Is there a gap in a chain of 4 species with biased exchange?

Each site of an infinite chain has the states |0⟩, |1⟩, |2⟩, |3⟩, and H = Σhᵢ, where hᵢ acts on 2 consecutive sites as P₁ + P₂ + P₃ + P₄ + P₅, with orthogonal projectors on
P₁: |02⟩ − 2|20⟩
P₂: |03⟩ − 2|30⟩
P₃: 2|12⟩ − 3|21⟩
P₄: |13⟩ − 2|31⟩
P₅: |23⟩ − 4|32⟩
Bound Δ, the infimum of the positive spectrum over all finite defects and domain walls between zero-energy states.

All bounds are rounded outwards (lower ones down, upper ones up). The factor after “at least” comes from the printed bounds, and is rounded down.

The moves conserve the counts N(1), N(2) and N(3). Up to period 3, the repeating patterns on which no term acts are 0, 1, 2, 3, 01, 001 and 011.

Upper bounds. H maps a finite defect in such patterns only to other shapes and positions of it, and any positive level among these is at least Δ (z is the Bloch phase per step, tried at ±1). A search of hundreds of defects for low levels gave these examples:
- …222 3 222… only hops, in steps of 1. On it 17H = 17 − 4z − 4z⁻¹. At z = 1 this is 9/17.
- …000 2 000… only hops, in steps of 1. On it 5H = 5 − 2z − 2z⁻¹. At z = 1 this is 1/5.
- …111 2 111… only hops, in steps of 1. On it 13H = 13 − 6z − 6z⁻¹. At z = 1 this is 1/13.

On 3 sites, h₁+h₂ splits the strings on which it acts into connected classes:
002 020 200 (and 7 more with this spectrum): [[1,−2,0], [−2,5,−2], [0,−2,4]]/5, eigenvalues 0, 3/5, 7/5
012 021 201: [[20,−30,0], [−30,58,−26], [0,−26,52]]/65, characteristic polynomial x(65x² − 130x + 56), eigenvalues 0, (65 − 3√65)/65, (65 + 3√65)/65
023 032 203 230 302 320: [[22,−20,−34,0,0,0], [−20,97,0,0,−34,0], [−34,0,85,−34,0,0], [0,0,−34,73,0,−20], [0,−34,0,0,85,−34], [0,0,0,−20,−34,148]]/85, eigenvalues 0, 3/5 (×2), 7/5 (×2), 2
102 120 210: [[13,−26,0], [−26,72,−30], [0,−30,45]]/65, characteristic polynomial x(65x² − 130x + 49), eigenvalues 0, (65 − 4√65)/65, (65 + 4√65)/65
112 121 211 (and 1 more with this spectrum): [[4,−6,0], [−6,13,−6], [0,−6,9]]/13, eigenvalues 0, 7/13, 19/13
123 132 213 231 312 321: [[405,−260,−510,0,0,0], [−260,1261,0,0,−442,0], [−510,0,986,−442,0,0], [0,0,−442,949,0,−260], [0,−442,0,0,1224,−510], [0,0,0,−260,−510,1805]]/1105, characteristic polynomial x(x − 2)(221x² − 442x + 189)², eigenvalues 0, 0.619 (×2), 1.38 (×2), 2
223 232 322 (and 1 more with this spectrum): [[1,−4,0], [−4,17,−4], [0,−4,16]]/17, eigenvalues 0, 13/17, 21/17

Lower bounds. Let εₘ be the least nonzero level of m consecutive terms with open ends. Terms more than 1 apart commute, so their products are ≥ 0, and ‖h‖ ≤ 1. Squaring the block and adding its translates, as Knabe did, then gives Δ ≥ (mεₘ − 1)/(m − 1). Gosset and Mozgunov's weights j(m + 1 − j) on the terms give (35/32)(ε₅ − 1/7) at m = 5. A semidefinite program also finds a γ for which H² − γH splits into positive m-term pieces and positive distant products, so Δ ≥ γ.
m | largest matrix | εₘ ≥ | in the class of | Knabe | Gosset–Mozgunov | unknowns in the program | γ | seconds
2 | 6 | 0.5038 | 102 | 0.0076 | 0.0076 | 5 | 0.0769230 | 0.06
3 | 12 | 0.3223 | 1102 | none | 0.0309 | – | not run | 0.03
4 | 30 | 0.2370 | 11102 | none | 0.0440 | – | not run | 0.08
5 | 90 | 0.1898 | 111102 | none | 0.0513 | – | not run | 0.3

A short certificate, checked exactly, is M = {h₁,h₂} + ΣᵢΣ_P aᵢ(P) Pᵢ ≥ 0, where h = ΣP:
projector | a₁, a₂ | 1 − Σa
P₁, P₂, P₄ | 1/3, 23/39 | 1/13
P₃ | 6/13, 6/13 | 1/13
P₅ | 1/2, 11/26 | 1/13
The anticommutators have total weight 1 at distance 1, as in H², and farther terms commute and have products ≥ 0. So the translates of M add up to at most H² − (1/13)H, and Δ ≥ 1/13. On each class of connected states on which a term acts, M is
002 020 200 (and 7 more with this spectrum): [[115,−308,156], [−308,837,−442], [156,−442,260]]/975, characteristic polynomial x(24375x² − 30300x + 749), eigenvalues 0, 0.0252, 1.22
012 021 201: [[360,−774,468], [−774,1681,−1040], [468,−1040,676]]/2535, characteristic polynomial x(12675x² − 13585x + 168), eigenvalues 0, 0.0125, 1.06
023 032 203 230 302 320: eigenvalues 0, 0.000426, 0.0252, 1.12, 1.22, …
102 120 210: [[299,−910,468], [−910,2804,−1476], [468,−1476,810]]/2535, eigenvalues 0, 0.0128, 1.53
112 121 211 (and 1 more with this spectrum): [[24,−60,36], [−60,150,−90], [36,−90,54]]/169, eigenvalues 0 (×2), 228/169
123 132 213 231 312 321: eigenvalues 0, 0.0190, 0.0817, 1.09, 1.24, …
223 232 322 (and 1 more with this spectrum): [[187,−852,416], [−852,4045,−2548], [416,−2548,3536]]/7514, eigenvalues 0, 0.171, 0.863

The certificate meets the last defect's level, so Δ = 1/13 exactly. The level ε₅ exceeds Δ by a factor of at least 2.4.